Eight spin-½ bosons on Haldane's sphere at 2l = 10 with Coulomb repulsion, total spin 1

N = 8 spin-½ bosons share the 11 orbitals of one Landau level on a sphere, a finite shell with l = 5. That is the value 2l = (3/2) N − 2 of Halperin's singlet ν = 2/3 state. With n_m the number of pairs of angular momentum 2l − m (spin triplets for even m, singlets otherwise), and Haldane's pseudopotentials V_m as coefficients,
H = 0.9674 n₀ + 0.4955 n₁ + 0.3812 n₂ + 0.3262 n₃ + 0.2936 n₄ + 0.2722 n₅ + 0.2576 n₆ + 0.2475 n₇ + 0.2406 n₈ + 0.2363 n₉ + 0.2343 n₁₀.
These are the rounded values for 1/r (in units of e²/εℓ) in the n = 0 Landau level, with r the chord in magnetic lengths ℓ and radius √5. There is no neutralizing background. Bound the lowest energy E with total spin S = 1.

Bounds are rounded outwards (lower ones down, upper ones up), and the certificate's constant down. Gaps come from the printed numbers.

The 11 numbers n_m ≥ 0 sum to 28, of which S(S + 1)/2 + 3N(N − 2)/8 = 19 are triplets. Spread evenly over the pair states they give 13.12, the mean energy of all 330,330 states with S = S_z = 1. The best S = 1 vector in 33,238 occupation states (3 s) gives E ≤ 9.90. Gaps to the upper bound are given as shares of the 3.22 gained below that mean.

Minimizing ⟨H⟩ over mean n_m, under conditions that every state obeys, bounds E from below. The rank-k density multipole has the square G_k = 8 + 2 Σ R_k(m) n_m ≥ 0, where the 6j symbol in R_k(m) = 11(−1)^m{5 5 10−m; 5 5 k} makes it a polynomial in x = (10 − m)(11 − m)/60 − 1: R₁ = x, R₂ = (60 x² + x − 20)/39. The spin density gives G′_k = 24 + 2 (Σ_triplet − 3 Σ_singlet) R_k n_m ≥ 0.
With G₁ alone, the minimum 8.91 has n₂ = 4.6, n₃ = 9 and n₄ = 14.4, where R₁ ≈ 0.200, −0.067, −0.300 and G₁ = 0.
With G₁ and G₂ alone, the minimum 9.32 has n₂ = 97/7, n₃ = 55/7, n₉ = 8/7 and n₁₀ = 36/7, where R₂ ≈ −0.446, −0.508, 0.900, 1.000 and G₁ = G₂ = 0.
With G₁, …, G₃ alone, the minimum 9.48 has n₁ ≈ 2.07, n₂ ≈ 14.58, n₅ = 88/49, n₆ ≈ 4.42 and n₇ = 467/91, where R₃ ≈ −0.462, −0.338, 0.462, 0.295, −0.047 and G₁ = G₂ = G₃ = 0.
Each row gives the bound, and the multipole that its minimum violates most (relative to its constant term), both from unrounded n_m.
conditions | E ≥ | gap | worst multipole | time
G_k, k ≤ 1 | 8.91 | 31% | G₂ = −16 | <1 ms
G_k, k ≤ 2 | 9.32 | 18% | G₃ = −13 | 1 ms
G_k, k ≤ 3 | 9.48 | 13% | all ≥ 0 | 2 ms
all G_k, G′_k | 9.48 | 13% | all ≥ 0 | 8 ms
Onsager's choice, subtracting the potential's own multipole expansion, gives 8.99 (gap 28%).

A rounded certificate for the full linear program subtracts
0.129 G₁ + 0.062 G₂ + 0.02 G₃ − 0.001 (triplets − 19)
from H, leaving the constant −1.7070 and pair energies ≥ 0.3992. So E ≥ 28·0.3992 − 1.7070 ≥ 9.47. The best trial state's excess of 0.43 over that sits, by unrounded values, in n₀ (42%), G₂ (22%), G₃ (17%), G₁ (6%) and n₄ (6%), with the other 7% in smaller terms. The unrounded certificate, which isn't printed, proves the stronger 9.48.

In all, 9.48 ≤ E ≤ 9.90, with the lower bound from the unrounded certificate.

The mean n_m for m ≤ 9 at each optimum, and the structure factor from all the unrounded n_m (uncertified):
m | x | spread evenly | linear program | best trial
0 | 0.83 | 6.05 | 0 | 0.65
1 | 0.50 | 3.11 | 2.07 | 4.48
2 | 0.20 | 4.89 | 14.58 | 7.09
3 | −0.07 | 2.45 | 0 | 2.02
4 | −0.30 | 3.74 | 0 | 4.98
5 | −0.50 | 1.80 | 1.80 | 1.36
6 | −0.67 | 2.59 | 4.42 | 3.74
7 | −0.80 | 1.15 | 5.13 | 0.80
8 | −0.90 | 1.44 | 0 | 2.12
9 | −0.97 | 0.49 | 0 | 0.34
G_k/8 for k = 1, …, 10, linear program: 0, 0, 0, 0.32, 3.17, 2.06, 1.22, 1.58, 0.82, 0.72.
Best trial: 0.03, 0.19, 0.45, 0.85, 1.17, 1.30, 1.32, 1.34, 1.39, 1.42.

The same conditions, spin by spin:
S | E ≥ | E ≤
0 | 9.48 | 9.64
1 | 9.48 | 9.90
2 | 9.47 | 10.07
3 | 9.47 | 10.26
4 | 9.64 | 10.44
No spin is excluded for the ground state. A Zeeman term −B S_z forces S = 4 when B > 0.97.